# Anderson's bound from overlapping clusters, with boundary terms: 5 electrons in 5 orbitals of the methyleneamidogen radical with the three bonds at C in one plane

The methyleneamidogen radical (CH₂N, SMILES C=[N]), with the three bonds at C in one plane. Its heavy atoms lie in the xy plane. Bond lengths in Å: C–N 1.21; C–H3 1.10. We keep 5 electrons in 5 atom-centred combinations of ROHF/cc-pVDZ orbitals of the doublet, and freeze the other 10. They are 1 = sp(C→H3), 2 = s(H3), 3 = p(C), 4 = p(N), 5 = pz(N). Only the Coulomb integrals (pp|qq) and the larger exchange integrals (pq|pq) are kept, and the mean field of the others is included in h.

H = Σ h_pq E_pq + ½ Σ (pq|rs) (E_pq E_rs − δ_qr E_ps), where E_pq = a†_p↑ a_q↑ + a†_p↓ a_q↓. It is defined by these rounded integrals, in units of 10 millihartree, with h_pq = h_qp and (pq|rs) = (qp|rs) = (rs|pq). Any others are zero.
h11 = −231, h22 = −175, h33 = −211, h44 = −209, h55 = −208, h12 = −40, h15 = 16, h25 = −4, h34 = −18
(11|11) = 82, (11|22) = 50, (11|33) = 61, (11|44) = 35, (11|55) = 35, (22|22) = 80, (22|33) = 37, (22|44) = 24, (22|55) = 25, (33|33) = 61, (33|44) = 37, (33|55) = 36, (44|44) = 74, (44|55) = 63, (55|55) = 68
(13|13) = 6, (45|45) = 4

Proved bounds are rounded outwards, and the gaps between them come from the printed numbers. Means, estimates and other approximate numbers below are rounded one at a time, so a list of them can miss its exact total in the last digit, and one that shows as zero may just be small. The bounds and gains that are used to compare choices come from unrounded coefficients, so a proof with rounded ones can differ from them. Choices that are combined are tuned again together, so their gains do not simply add.

The aim is to bound the lowest energy E of 5 electrons from below. If H is a sum of terms H_c on small clusters, and each has the lowest level e_c, then every H_c − e_c is a sum of squares, and E ≥ Σ e_c. Let z1 = E_11 − 1 be the excess of electrons in orbital 1, S1 its spin, T12 = E_12 + E_21 a hop and P12 = (E_12² + E_21²)/2 a pair hop, and so on.

## A trial state

For an upper bound use a Gutzwiller state ψ. Start from the determinant with these molecular orbitals, given as unnormalized combinations of orbitals 1 to 5:
two electrons in each of (20, 19, 0, 0, −8) and (0, 0, 19, 20, 0)
one up electron in (1, 7, 0, 0, 20)
Expand it in occupations of the original orbitals, and multiply each term by g_p for every doubly occupied p, with g = (0.95, 0.7, 0.65, 0.65, 0.5).
Summing exactly over its determinants gives ⟨z⟩ ≈ (0.12, −0.11, −0.03, 0.03, −0.01) and E ≤ −730.45.

## Making H short-ranged

Choose a few clusters so that every hop and exchange integral lies in one, preferring those whose couplings are strong and share an orbital: A = {1, 2, 3, 5} and B = {1, 3, 4, 5}. We allow at most three clusters of four orbitals, and stop sooner if an extra one would add little in that respect.
In terms of the z, H has the constant −636, the linear terms −12 z1 + z2 − 12.5 z3 − 15 z4 − 17 z5, and the repulsion ½ Σ J_pq z_p z_q, with J_pq = (pp|qq) − ½ (pq|pq) for p ≠ q and J_pp = (pp|pp). An exchange integral also contributes (pq|pq)(P_pq − 2 S_p·S_q). The repulsion reaches beyond the clusters, so split it into a part that fits inside them and a long-ranged part W(z) that is a sum of squares when the charges add up to zero. The more is kept inside, the less is lost with W. Tuned numerically for clusters that share each term equally, and rounded, the part inside is
−10.6 z1² + 18 z2² + 0.1 z3² + 13.4 z4² + 17.2 z5² − 23.5 z1 z2 − 5.2 z1 z3 − 17.8 z1 z4 − 27.8 z1 z5 + 2.7 z2 z3 − 8.6 z2 z5 − 16.8 z3 z4 − 7.2 z3 z5 + 26.3 z4 z5
Exact elimination shows that the rest, W, is nonnegative for charges that add up to zero. So W(z − m) ≥ 0 for m = (0.1, −0.1, 0, 0, 0), which is near ⟨z⟩ and has the same sum as z. Dropping that square leaves W(z) − W(z − m), which has at most a constant and terms that are linear in z. Since Σ z = 0, we can also take a tuned chemical potential μ = −10.6 from every linear term and put it in the constant, which matters because the number of electrons in a cluster is not fixed. Then
H ≥ −636.001 + 1.57 z1 + 14.55 z2 + 0.99 z3 − 1.52 z4 − 3.48 z5 − 10.6 z1² + 18 z2² + 0.1 z3² + 13.4 z4² + 17.2 z5² − 23.5 z1 z2 − 5.2 z1 z3 − 17.8 z1 z4 − 27.8 z1 z5 + 2.7 z2 z3 − 8.6 z2 z5 − 16.8 z3 z4 − 7.2 z3 z5 + 26.3 z4 z5 − 40 T12 − 12 S1·S3 + 6 P13 + 16 T15 − 4 T25 − 18 T34 − 8 S4·S5 + 4 P45

## Equal shares

Divide each term about equally among the clusters that contain it:
HA = 0.8 z1 + 14.55 z2 + 0.5 z3 − 1.7 z5 − 5.3 z1² + 18 z2² + 0.1 z3² + 8.6 z5² − 23.5 z1 z2 − 40 T12 − 2.6 z1 z3 − 6 S1·S3 + 3 P13 − 13.9 z1 z5 + 8 T15 + 2.7 z2 z3 − 8.6 z2 z5 − 4 T25 − 3.6 z3 z5
HB = 0.77 z1 + 0.49 z3 − 1.52 z4 − 1.78 z5 − 5.3 z1² + 13.4 z4² + 8.6 z5² − 2.6 z1 z3 − 6 S1·S3 + 3 P13 − 17.8 z1 z4 − 13.9 z1 z5 + 8 T15 − 16.8 z3 z4 − 18 T34 − 3.6 z3 z5 + 26.3 z4 z5 − 8 S4·S5 + 4 P45

| cluster | lowest level, rounded down, with its three best numbers of electrons |
| --- | --- |
| A | −66.23 with 4 (singlet); −66.19 with 5 (doublet); −66.17 with 6 (singlet) |
| B | −37.14 with 2 (singlet); −37.16 with 4 (singlet); −37.26 with 6 (singlet) |

So E ≥ −636.001 − 66.23 − 37.26 = −739.491.

## Where the clusters disagree

The bound can be low because we dropped a square, or because the separate ground states of the clusters fail to fit together into one state of all the electrons. To fit, they must at least agree about the orbitals that they share. We compare seven types of operator on those orbitals: charges, squared charges, products of charges, hops, spin couplings, pair hops and hops times charges, by which we mean (z_p + z_q) T_pq. Here are the means in those ground states, for up to three operators of each type, on which they differ most.

| operator | in each cluster | in ψ |
| --- | --- | --- |
| z1 | 0.12 in A, 0.98 in B | 0.12 |
| z3 | 0.00 in A, 0.29 in B | −0.03 |
| z5 | −0.01 in A, 0.73 in B | −0.01 |
| z1² | 0.41 in A, 0.98 in B | 0.42 |
| z3² | 0.00 in A, 0.45 in B | 0.30 |
| z5² | 0.03 in A, 0.98 in B | 0.06 |
| z1 z3 | 0.00 in A, 0.27 in B | 0.00 |
| S1·S3 | 0.03 in A, 0.00 in B | 0.00 |
| z1 z5 | −0.02 in A, 0.73 in B | −0.03 |
| T15 | −0.33 in A, −0.14 in B | −0.50 |
| S3·S5 | −0.73 in A, 0.00 in B | 0.00 |
| P35 | 0.00 in A, −0.20 in B | 0.00 |

Adding x times an operator to one cluster and taking it from another leaves the sum unchanged. To first order it raises the bound by x times the difference of the means, so it should be added where its mean is larger. But that holds only until another level of a cluster becomes its lowest, which can be almost at once, as tuning μ tends to leave two levels nearly tied. So the means are only a guide. Even operators that aren't in H can be moved.

Here is the bound when some types of operator may be moved in the best way, with μ and the split of the repulsion tuned again each time (computed, not proved). With exactly equal shares it is about −739.31, and all the types together would give about −731.27. To find which of them matter, add them one at a time, best first. Stop at four, or once all the rest would gain less than 1 millihartree or 8% of the remaining gap to the upper bound. Besides rounding, two things can make a proof fall short of these bounds: its tuning favours small coefficients, and leaves W a safety margin.

Alone: charges, −739.13; squared charges, −736.79; products of charges, −736.56; hops, −732.69; spin couplings, −735.17; pair hops, −736.23; hops times charges, −739.31. Take the hops.

Adding next: charges, −732.61; squared charges, −731.89; products of charges, −732.31; spin couplings, −732.09; pair hops, −732.35; hops times charges, −732.68. Take the squared charges.

Adding next: charges, −731.63; products of charges, −731.84; spin couplings, −731.58; pair hops, −731.86; hops times charges, −731.89. Take the spin couplings.

Adding next: charges, −731.33; products of charges, −731.49; pair hops, −731.56; hops times charges, −731.50. Take the charges.

## A second bound

Tuned again for that choice, and rounded, the part inside is
28.3 z1² + 27.6 z2² + 15.8 z3² + 25.2 z4² + 7.6 z5² + 25 z1 z2 + 30.8 z1 z3 + 10.7 z1 z4 − 4 z1 z5 + 10.1 z2 z3 − 13.7 z2 z5 + 10.6 z3 z4 − 4.9 z3 z5 + 23 z4 z5
Exact elimination shows that the new W is also nonnegative for charges that add up to zero. With the same m, and μ = −15.6,
H ≥ −636.001 + 3.64 z1 + 16.62 z2 + 3.13 z3 + 0.63 z4 − 1.37 z5 + 28.3 z1² + 27.6 z2² + 15.8 z3² + 25.2 z4² + 7.6 z5² + 25 z1 z2 + 30.8 z1 z3 + 10.7 z1 z4 − 4 z1 z5 + 10.1 z2 z3 − 13.7 z2 z5 + 10.6 z3 z4 − 4.9 z3 z5 + 23 z4 z5 − 40 T12 − 12 S1·S3 + 6 P13 + 16 T15 − 4 T25 − 18 T34 − 8 S4·S5 + 4 P45

Letting the hops, squared charges, spin couplings and charges move, and rounding, gives
HA = 3.5 z1 + 16.62 z2 − 0.6 z3 − 0.4 z5 + 28.2 z1² + 27.6 z2² + 0.2 z3² + 3.5 z5² + 25 z1 z2 − 40 T12 + 15.4 z1 z3 − 8.9 S1·S3 + 3 P13 − 2 z1 z5 + 15.8 T15 + 0.4 S1·S5 + 10.1 z2 z3 − 13.7 z2 z5 − 4 T25 − 2.5 z3 z5 − 0.4 S3·S5
HB = 0.14 z1 + 3.73 z3 + 0.63 z4 − 0.97 z5 + 0.1 z1² + 15.6 z3² + 25.2 z4² + 4.1 z5² + 15.4 z1 z3 − 3.1 S1·S3 + 3 P13 + 10.7 z1 z4 − 2 z1 z5 + 0.2 T15 − 0.4 S1·S5 + 10.6 z3 z4 − 18 T34 − 2.4 z3 z5 + 0.4 S3·S5 + 23 z4 z5 − 8 S4·S5 + 4 P45

| cluster | lowest level, rounded down, with its three best numbers of electrons |
| --- | --- |
| A | −71.13 with 2 (singlet); −71.05 with 3 (doublet); −71.02 with 4 (triplet) |
| B | −24.49 with 4 (singlet); −24.46 with 5 (doublet); −24.42 with 6 (singlet) |

So E ≥ −636.001 − 71.13 − 24.49 = −731.621.

The lower bound is at most 1.18 below the upper bound. Evaluating each nonnegative part in ψ shows where that slack lies.

| part | slack |
| --- | --- |
| the dropped square W(z − m) | 0.07 |
| cluster A, above its lowest level | 0.33 |
| cluster B, above its lowest level | 0.77 |
| rounding of the total and of the rows above | 0.01 |

## Result

So, rounding outwards, −731.63 ≤ E ≤ −730.45 is proved for this Hamiltonian. The window is 1.18 wide (about 12 millihartree). Diagonalizing in floating point gives E ≈ −731.26, which isn't part of the proof.

# The same method for H₇⁻ on a triangular lattice with spacing 1.75 Å

H₇⁻, on the sites (0,2), (1,0), (1,1), (1,2), (1,3), (2,2), (3,2) of a triangular lattice (axes at 60°) with spacing 1.75 Å. We keep all 8 electrons, in 7 atom-centred combinations of RHF/cc-pVDZ orbitals. They are 1 = s(H1), 2 = s(H2), 3 = s(H3), 4 = s(H4), 5 = s(H5), 6 = s(H6), 7 = s(H7). Only the Coulomb integrals (pp|qq) are kept, and the mean field of the others is included in h. Off-diagonal elements of h that are smaller than 40 millihartree are dropped.

H = Σ h_pq E_pq + ½ Σ (pq|rs) (E_pq E_rs − δ_qr E_ps), where E_pq = a†_p↑ a_q↑ + a†_p↓ a_q↓. It is defined by these rounded integrals, in units of 10 millihartree, with h_pq = h_qp and (pq|rs) = (qp|rs) = (rs|pq). Any others are zero.
h11 = −168, h22 = −142, h33 = −182, h44 = −199, h55 = −168, h66 = −182, h77 = −142, h13 = −8, h14 = −8, h23 = −9, h34 = −8, h45 = −8, h46 = −8, h56 = −8, h67 = −9
(11|11) = 63, (11|22) = 17, (11|33) = 29, (11|44) = 29, (11|55) = 17, (11|66) = 15, (11|77) = 10, (22|22) = 59, (22|33) = 30, (22|44) = 15, (22|55) = 10, (22|66) = 11, (22|77) = 9, (33|33) = 68, (33|44) = 29, (33|55) = 15, (33|66) = 17, (33|77) = 11, (44|44) = 70, (44|55) = 29, (44|66) = 29, (44|77) = 15, (55|55) = 63, (55|66) = 29, (55|77) = 17, (66|66) = 68, (66|77) = 30, (77|77) = 59

The aim is to bound the lowest energy E of 8 electrons from below.

## A trial state

For an upper bound use a Gutzwiller state ψ. Start from the determinant with these molecular orbitals, given as unnormalized combinations of orbitals 1 to 7:
two electrons in each of (50, −2, 17, 22, −5, 1, −1), (−5, −1, 1, 22, 50, 17, −2), (−6, 50, 20, −1, 1, 0, 0) and (1, 0, 0, −1, −6, 20, 50)
Expand it in occupations of the original orbitals, and multiply each term by g_p for every doubly occupied p, with g = (0.35, 0.3, 0.7, 0.65, 0.35, 0.7, 0.3).
Summing exactly over its determinants gives ⟨z⟩ ≈ (0.26, 0.23, 0.00, 0.02, 0.26, 0.00, 0.23) and E ≤ −802.19.

## Making H short-ranged

Choose a few clusters so that every hop and exchange integral lies in one, preferring those whose couplings are strong and share an orbital: A = {1, 2, 3}, B = {1, 3, 4}, C = {2, 3, 4}, D = {4, 5, 6} and F = {4, 6, 7}. We allow at most five clusters of three orbitals, and stop sooner if an extra one would add little in that respect.
In terms of the z, H has the constant −770, the linear terms −19.5 z1 − 20.5 z2 − 17 z3 − 18 z4 − 19.5 z5 − 17 z6 − 20.5 z7, and the repulsion ½ Σ J_pq z_p z_q, with J_pq = (pp|qq). The repulsion reaches beyond the clusters, so split it into a part that fits inside them and a long-ranged part W(z) that is a sum of squares when the charges add up to zero. Tuned numerically for clusters that share each term equally, and rounded, the part inside is
12.4 z1² + 22.7 z2² + 20.7 z3² + 10.4 z4² + 21 z5² + 14.2 z6² + 20.9 z7² − 2.5 z1 z2 − 1.6 z1 z3 − 10.4 z1 z4 + 13.6 z2 z3 − 6.3 z2 z4 − 5.1 z3 z4 − 0.4 z4 z5 − 3.8 z4 z6 − 6.4 z4 z7 + 1.8 z5 z6 + 4.7 z6 z7
Exact elimination shows that the rest, W, is nonnegative for charges that add up to zero. So W(z − m) ≥ 0 for m = (0.3, 0.2, 0, 0, 0.3, 0, 0.2), which is near ⟨z⟩ and has the same sum as z. Dropping that square leaves W(z) − W(z − m), which has at most a constant and terms that are linear in z. Since Σ z = 1, we can also take a tuned chemical potential μ = 9.5 from every linear term and put it in the constant, which matters because the number of electrons in a cluster is not fixed. Then
H ≥ −769.06 − 6.54 z1 − 16.63 z2 − 7.34 z3 + 1.68 z4 − 12.2 z5 − 6.58 z6 − 16.66 z7 + 12.4 z1² + 22.7 z2² + 20.7 z3² + 10.4 z4² + 21 z5² + 14.2 z6² + 20.9 z7² − 2.5 z1 z2 − 1.6 z1 z3 − 10.4 z1 z4 + 13.6 z2 z3 − 6.3 z2 z4 − 5.1 z3 z4 − 0.4 z4 z5 − 3.8 z4 z6 − 6.4 z4 z7 + 1.8 z5 z6 + 4.7 z6 z7 − 8 T13 − 8 T14 − 9 T23 − 8 T34 − 8 T45 − 8 T46 − 8 T56 − 9 T67

## Equal shares

Divide each term about equally among the clusters that contain it:
HA = −3.3 z1 − 8.3 z2 − 2.4 z3 + 6.2 z1² + 11.3 z2² + 6.9 z3² − 2.5 z1 z2 − 0.8 z1 z3 − 4 T13 + 6.8 z2 z3 − 4.5 T23
HB = −3.24 z1 − 2.4 z3 + 0.4 z4 + 6.2 z1² + 6.9 z3² + 2.6 z4² − 0.8 z1 z3 − 4 T13 − 10.4 z1 z4 − 8 T14 − 2.5 z3 z4 − 4 T34
HC = −8.33 z2 − 2.54 z3 + 0.4 z4 + 11.4 z2² + 6.9 z3² + 2.6 z4² + 6.8 z2 z3 − 4.5 T23 − 6.3 z2 z4 − 2.6 z3 z4 − 4 T34
HD = 0.4 z4 − 12.2 z5 − 3.3 z6 + 2.6 z4² + 21 z5² + 7.1 z6² − 0.4 z4 z5 − 8 T45 − 1.9 z4 z6 − 4 T46 + 1.8 z5 z6 − 8 T56
HF = 0.48 z4 − 3.28 z6 − 16.66 z7 + 2.6 z4² + 7.1 z6² + 20.9 z7² − 1.9 z4 z6 − 4 T46 − 6.4 z4 z7 + 4.7 z6 z7 − 9 T67

| cluster | lowest level, rounded down, with its three best numbers of electrons |
| --- | --- |
| A | −6.77 with 3 (doublet); −6.8 with 4 (singlet); −0.53 with 5 (doublet) |
| B | −11.3 with 2 (singlet); −11.27 with 3 (doublet); −7.66 with 4 (triplet) |
| C | −4.1 with 2 (singlet); −7.01 with 3 (doublet); −7.18 with 4 (singlet) |
| D | −12.84 with 2 (singlet); −12.84 with 3 (doublet); −8.16 with 4 (triplet) |
| F | −9.07 with 2 (singlet); −12.27 with 3 (doublet); −12.24 with 4 (singlet) |

So E ≥ −769.06 − 6.8 − 11.3 − 7.18 − 12.84 − 12.27 = −819.45.

## Where the clusters disagree

The bound can be low because we dropped a square, or because the separate ground states of the clusters fail to fit together into one state of all the electrons. Here are the means in those ground states, for up to three operators of each type, on which they differ most.

| operator | in each cluster | in ψ |
| --- | --- | --- |
| z1 | 0.56 in A, −0.27 in B | 0.26 |
| z4 | −0.53 in B, 0.58 in C, −0.71 in D, −0.05 in F | 0.02 |
| z6 | −0.38 in D, −0.16 in F | 0.00 |
| z1² | 0.57 in A, 0.40 in B | 0.33 |
| z4² | 0.59 in B, 0.59 in C, 0.73 in D, 0.08 in F | 0.35 |
| z6² | 0.44 in D, 0.33 in F | 0.29 |
| z1 z3 | −0.22 in A, −0.13 in B | −0.05 |
| T13 | 1.28 in A, 1.41 in B | 0.67 |
| S1·S3 | −0.20 in A, −0.30 in B | −0.06 |
| P13 | 0.08 in A, 0.15 in B | 0.02 |
| (z1 + z3) T13 | 0.46 in A, −0.41 in B | 0.25 |
| z3 z4 | −0.06 in B, −0.27 in C | −0.05 |
| T34 | 1.18 in B, 1.30 in C | 0.54 |
| S3·S4 | −0.16 in B, −0.19 in C | −0.03 |
| (z3 + z4) T34 | −0.57 in B, 0.43 in C | 0.04 |
| z4 z6 | 0.14 in D, −0.06 in F | −0.05 |
| T46 | 0.85 in D, 0.63 in F | 0.54 |
| S4·S6 | −0.04 in D, −0.10 in F | −0.03 |
| (z4 + z6) T46 | −0.66 in D, −0.13 in F | 0.04 |

Here is the bound when some types of operator may be moved in the best way, with μ and the split of the repulsion tuned again each time (computed, not proved). With exactly equal shares it is about −819.30, and all the types together would give about −809.53.

Alone: charges, −814.59; squared charges, −816.58; products of charges, −818.12; hops, −817.11; spin couplings, −817.43; pair hops, −818.72; hops times charges, −818.39. Take the charges.

Adding next: squared charges, −812.23; products of charges, −813.77; hops, −811.12; spin couplings, −812.75; pair hops, −813.48; hops times charges, −814.41. Take the hops.

Adding next: squared charges, −810.35; products of charges, −810.80; spin couplings, −810.94; pair hops, −810.99; hops times charges, −810.98. Take the squared charges.

Adding next: products of charges, −809.96; spin couplings, −810.23; pair hops, −810.28; hops times charges, −809.98. Take the products of charges.

## A second bound

Tuned again for that choice, and rounded, the part inside is
25.5 z1² + 29 z2² + 28.7 z3² + 12.1 z4² + 20.2 z5² + 22 z6² + 20.7 z7² + 13.6 z1 z2 + 19.7 z1 z3 + 0.9 z1 z4 + 26.4 z2 z3 − 4.9 z2 z4 + 1.5 z3 z4 − 4.2 z4 z5 − 4.2 z4 z6 − 11.7 z4 z7 + 7.9 z5 z6 + 11.1 z6 z7
Exact elimination shows that the new W is also nonnegative for charges that add up to zero. With the same m, and μ = 14.1,
H ≥ −762.143 − 22.22 z1 − 28.58 z2 − 20.89 z3 − 4.39 z4 − 16.32 z5 − 14.29 z6 − 21.18 z7 + 25.5 z1² + 29 z2² + 28.7 z3² + 12.1 z4² + 20.2 z5² + 22 z6² + 20.7 z7² + 13.6 z1 z2 + 19.7 z1 z3 + 0.9 z1 z4 + 26.4 z2 z3 − 4.9 z2 z4 + 1.5 z3 z4 − 4.2 z4 z5 − 4.2 z4 z6 − 11.7 z4 z7 + 7.9 z5 z6 + 11.1 z6 z7 − 8 T13 − 8 T14 − 9 T23 − 8 T34 − 8 T45 − 8 T46 − 8 T56 − 9 T67

Letting the charges, hops, squared charges and products of charges move, and rounding, gives
HA = −8.5 z1 − 14.2 z2 − 9.7 z3 + 10.6 z1² + 14.5 z2² + 11.8 z3² + 13.6 z1 z2 + 18 z1 z3 − 1.2 T13 + 16 z2 z3 − 3.5 T23
HB = −13.72 z1 − 4.4 z3 − 6.1 z4 + 14.9 z1² + 5.6 z3² + 8 z4² + 1.7 z1 z3 − 6.8 T13 + 0.9 z1 z4 − 8 T14 + 1.8 z3 z4 − 5.3 T34
HC = −14.38 z2 − 6.79 z3 + 1.5 z4 + 14.5 z2² + 11.3 z3² + 1.7 z4² + 10.4 z2 z3 − 5.5 T23 − 4.9 z2 z4 − 0.3 z3 z4 − 2.7 T34
HD = −3.1 z4 − 16.32 z5 − 5.4 z6 + 0.7 z4² + 20.2 z5² + 8.6 z6² − 4.2 z4 z5 − 8 T45 − 3.1 z4 z6 − 5.4 T46 + 7.9 z5 z6 − 8 T56
HF = 3.31 z4 − 8.89 z6 − 21.18 z7 + 1.7 z4² + 13.4 z6² + 20.7 z7² − 1.1 z4 z6 − 2.6 T46 − 11.7 z4 z7 + 11.1 z6 z7 − 9 T67

| cluster | lowest level, rounded down, with its three best numbers of electrons |
| --- | --- |
| A | −4.13 with 3 (doublet); −4.11 with 4 (singlet); 14.14 with 5 (doublet) |
| B | −7.57 with 2 (singlet); −12.06 with 3 (doublet); −12.04 with 4 (triplet) |
| C | −5.94 with 2 (singlet); −7.23 with 3 (doublet); −7.22 with 4 (singlet) |
| D | −12.98 with 2 (singlet); −12.99 with 3 (doublet); −13.02 with 4 (singlet) |
| F | −11.71 with 2 (singlet); −11.55 with 3 (doublet); −11.53 with 4 (singlet) |

So E ≥ −762.143 − 4.13 − 12.06 − 7.23 − 13.02 − 11.71 = −810.293.

The lower bound is at most 8.11 below the upper bound.

| part | slack |
| --- | --- |
| the dropped square W(z − m) | 1.75 |
| cluster A, above its lowest level | 0.71 |
| cluster B, above its lowest level | 1.53 |
| cluster C, above its lowest level | 1.07 |
| cluster D, above its lowest level | 1.52 |
| cluster F, above its lowest level | 1.53 |

## Result

So, rounding outwards, −810.30 ≤ E ≤ −802.19 is proved for this Hamiltonian. The window is 8.11 wide (about 81 millihartree). Diagonalizing in floating point gives E ≈ −803.11, which isn't part of the proof.